Landau levels with both Rashba and Dresselhaus coupling

An electron in the continuum plane has H = ½π² + 0.2(σ_xπ_y − σ_yπ_x) + 0.1(σ_xπ_x − σ_yπ_y), with π = p + ½(−y, x) for a field B = 1, Pauli matrices σ and ħ = m = e = 1. With n the Landau index, the parity (−1)ⁿσ_z is conserved. Enclose E, the third Landau level of parity −1.

Bounds, including intermediate ones, are rounded outwards (lower ones down, upper ones up). Relative gaps and percentages come from the printed numbers.

The state (n, σ_z) has energy (n + ½). The Rashba term joins (n, ↑) to (n + 1, ↓), with the squared element 2·1·0.2²(n + 1) = 0.08(n + 1). The Dresselhaus term joins (n, ↓) to (n + 1, ↑), with 0.02(n + 1). The sector is a chain with energies aᵢ and bonds bᵢ from i to i + 1:
i | n, spin | aᵢ | bᵢ²
0 | 0, ↓ | 0.5 | 0.02
1 | 1, ↑ | 1.5 | 0.16
2 | 2, ↓ | 2.5 | 0.06
3 | 3, ↑ | 3.5 | 0.32
4 | 4, ↓ | 4.5 | 0.1
5 | 5, ↑ | 5.5 | 0.48
6 | 6, ↓ | 6.5 | 0.14
7 | 7, ↑ | 7.5 | 0.64

Cutting the chain gives upper bounds. For lower bounds, Cauchy–Schwarz trades each bond b of the tail for shifts −w and −b²/w of its two sites. If the tail then stays above ε, there are at most as many levels below ε as negative pivots dᵢ = aᵢ − ε − bᵢ²/dᵢ₊₁.

Keep 3 sites, with w alternating between 0.08 and 0.18 from b₂ on. Site 3 becomes 3.5 − 0.18 − 0.06/0.08 ≥ 2.570, and site 4 becomes 4.5 − 0.08 − 0.32/0.18 ≥ 2.642. Every two sites these rise by 1.5 and 1.1. At ε = 2.569:
  d₂ = −0.069 − 0.08 ≈ −0.149
  d₁ = −1.069 + 0.16/0.149 ≈ 0.00483
  d₀ = −2.069 − 0.02/0.00483 ≈ −6.2
With two negative pivots, E ≥ 2.569. The plain cut at ε = 2.642 has
  d₂ = −0.142
  d₁ = −1.142 + 0.16/0.142 ≈ −0.01524
  d₀ = −2.142 + 0.02/0.01524 ≈ −0.83
With three negative pivots, E ≤ 2.642.

Keep 6 sites, with w alternating between 0.13 and 0.03 from b₅ on. Site 6 becomes 6.5 − 0.03 − 0.48/0.13 ≥ 2.777692, and site 7 becomes 7.5 − 0.13 − 0.14/0.03 ≥ 2.703333. Every two sites these rise by 0.77 and 0.67. At ε = 2.571639:
  d₅ = 2.928361 − 0.13 ≈ 2.79836
  d₄ = 1.928361 − 0.1/2.79836 ≈ 1.8926258
  d₃ = 0.928361 − 0.32/1.8926258 ≈ 0.75928373
  d₂ = −0.071639 − 0.06/0.75928373 ≈ −0.150660843
  d₁ = −1.071639 + 0.16/0.150660843 ≈ −0.00965105
  d₀ = −2.071639 + 0.02/0.00965105 ≈ 0.00067
With two negative pivots, E ≥ 2.571639. The plain cut at ε = 2.571652 has
  d₅ = 2.928348
  d₄ = 1.928348 − 0.1/2.928348 ≈ 1.89419905
  d₃ = 0.928348 − 0.32/1.89419905 ≈ 0.75941116
  d₂ = −0.071652 − 0.06/0.75941116 ≈ −0.15066058
  d₁ = −1.071652 + 0.16/0.15066058 ≈ −0.0096622
  d₀ = −2.071652 + 0.02/0.0096622 ≈ −0.0017
With three negative pivots, E ≤ 2.571652.

In exact arithmetic, with gaps relative to the cyclotron energy 1:
sites | first w | lower | upper | relative gap | seconds
3 | 0.08 | 2.569 | 2.642 | 0.073 | 0.03
4 | 0.17 | 2.571 | 2.584 | 0.013 | 0.04
5 | 0.036 | 2.57163 | 2.57190 | 2.7e-4 | 0.03
6 | 0.13 | 2.571639 | 2.571652 | 1.3e-5 | 0.03
8 | 0.11 | 2.5716400055 | 2.5716400075 | 2.0e-9 | 0.03

The eigenstate's weights on sites 0 to 5 are about 5.3e-4, 0.1129, 0.7962, 0.0828, 0.0074 and 9.4e-5 (uncertified). They give ⟨σ_z⟩ ≈ −0.608. Second-order perturbation theory from site 2 gives 2.5 + 0.16/1 − 0.06/1 ≈ 2.6000, which is above the best upper bound by 2.8% of 1.

The first three levels of each parity:
parity | level | lower | upper
+1 | 1 | 0.42422 | 0.42423
+1 | 2 | 1.53036 | 1.53037
+1 | 3 | 2.33686 | 2.33687
−1 | 1 | 0.47875 | 0.47876
−1 | 2 | 1.37653 | 1.37654
−1 | 3 | 2.57164 | 2.57165
The ground level has parity +1, and the first gap lies between 0.05452 and 0.05454.